Temple's bound with a proved gap for p-xylylene in the Hubbard model

The molecule is C₈H₈, with the SMILES C=C1C=CC(=C)C=C1. Its eight carbons, numbered in that order, have one π orbital each, and the eight bonds are 1–2–3–4–5–6, 7–8, 2–8 and 5–7. The Hamiltonian is H = −t Σ hᵢⱼ + U Σ nᵢ↑nᵢ↓, where hᵢⱼ = Σσ (c†ᵢσ cⱼσ + h.c.) hops along a bond. Here t = 1 and U = 1, so energies are in units of t.

With eight π electrons and total spin 0, this finite lattice model has 1,764 multiplets, with energies E₀ ≤ E₁ ≤ …. We bound E₀ from both sides, using only products of the Hamiltonian with vectors.

Bounds are rounded outwards: lower ones (including Temple's ρ) down, and upper ones (the mean energies) up. Differences and percentages come from the printed numbers.

Temple's inequality says that a state with mean energy m and variance σ² gives E₀ ≥ m − σ²/(ρ − m), provided that m < ρ ≤ E₁. It follows from ⟨(H − E₀)(H − ρ)⟩ ≥ 0. A Ritz value for E₁ is an upper bound, so it can't serve as ρ. But the repulsion is positive, so no level Eⱼ falls as U grows, and at U = 0 all are known. The Hückel levels are ±2.1701, ±1.4812, ±1 and ±0.3111. Listing their occupations from the lowest up, the free singlets begin:

level | occupations | energy
E₀ | 2222 | −9.9248
E₁ | 22211 | −9.3026
E₂ | 22202 | −8.6804
E₃–E₄ | 222101, 22121 | −8.6137
E₅–E₆ | 2221001, 21221 | −8.1325
E₇–E₈ | 222011, 22112 | −7.9915
E₉ | 221201 | −7.9248
E₁₀–E₁₁ | 2220101, 21212 | −7.5103
E₁₂–E₁₅ | 22210001, 2212001, 212201, … | −7.4436
E₁₆–E₁₉ | 222002, 221111, 22022 | −7.3026
E₂₀ | 2122001 | −6.9624
E₂₁–E₂₈ | 22201001, 2220011, 2211101, … | −6.8214

The free E₁ gives ρ = −9.303, but at U = 1 the best trial state has m = −8.106087, which is above it. So start from E₂₁ ≥ −6.822 and raise U in steps, with the start and the steps planned from the numerical low spectrum up to the final U. Eⱼ ≥ x means that at most j levels lie below x, so finding i of them in a window under x leaves at most j − i below the window, there and at all larger U. Residuals verify each value to 10⁻⁴ (0.04 s in all, without the planning).

U | known | eigenvalues found below that | conclusion
0.05 | E₂₁ ≥ −6.822 | −6.8528 | E₂₀ ≥ −6.853
0.15 | E₂₀ ≥ −6.853 | −6.9106, −6.9535, −6.9751, −7.0407, −7.1224, −7.1328, −7.1398, −7.1485, −7.1807, −7.2212 | E₁₀ ≥ −7.222
0.3 | E₁₀ ≥ −7.222 | −7.2675, −7.3652, −7.4103, −7.4768, −7.5440 | E₅ ≥ −7.545
0.5 | E₅ ≥ −7.545 | −7.5834, −7.6537, −7.7287 | E₂ ≥ −7.729
0.7 | E₂ ≥ −7.729 | −7.7957 | E₁ ≥ −7.796

So ρ = −7.796 is valid at U = 1, whereas such a chain from E₁₆ or E₂₀ is estimated to end near −8.00 or −7.90. The trial states are Lanczos vectors grown from the free ground singlet, which has Σ⟨nᵢ↑nᵢ↓⟩ = 8×0.250 = 2.000, and so m ≈ −9.9248 + 1×2.000. The tridiagonal matrix begins with −7.92, −2.91, −2.14, 0.20, 0.93 on its diagonal and 0.85, 2.15, 3.42, 4.29 beside it. Lehmann's bound is Temple's for the vector of the same Krylov space that makes it highest. Widths are shares of the 0.181 that m gains in all.

Lanczos steps | m ≥ E₀ | σ² | ρ − m | Temple | width | Lehmann | width
0 | −7.9247 | 0.727 | 0.1287 | −13.6 | 3136% | −13.6 | 3136%
1 | −8.065 | 0.123 | 0.269 | −8.53 | 257% | −8.46 | 218%
2 | −8.089 | 0.0549 | 0.293 | −8.28 | 106% | −8.22 | 72%
3 | −8.0988 | 0.0277 | 0.3028 | −8.191 | 51% | −8.149 | 28%
4 | −8.1034 | 0.0141 | 0.3074 | −8.150 | 26% | −8.127 | 13%
6 | −8.1057 | 0.00162 | 0.3097 | −8.1110 | 2.9% | −8.1090 | 1.8%
8 | −8.106038 | 0.000265 | 0.310038 | −8.10690 | 0.48% | −8.10653 | 0.27%
10 | −8.106082 | 0.000030 | 0.310082 | −8.106179 | 0.054% | −8.106144 | 0.034%
12 | −8.106087 | 0.0000024 | 0.310087 | −8.106095 | 0.0044% | −8.106093 | 0.0033%

Taking E₀ ≈ −8.106087, after two steps the upper bound is off by 0.017 and Temple's by 0.17. The inequality allows the admixed states to sit at ρ, 0.310 above E₀, while their typical excitation energy σ²/(m − E₀) is 0.0549/0.017 ≈ 3.2. The numerical E₁ ≈ −7.187 in place of ρ would narrow Temple's last bracket by a factor of 2.96. Temple's last bound is −8.106095, and Lehmann's best gives −8.106093 ≤ E₀ ≤ −8.106087. This singlet is nondegenerate, with the next at least 0.310087 higher.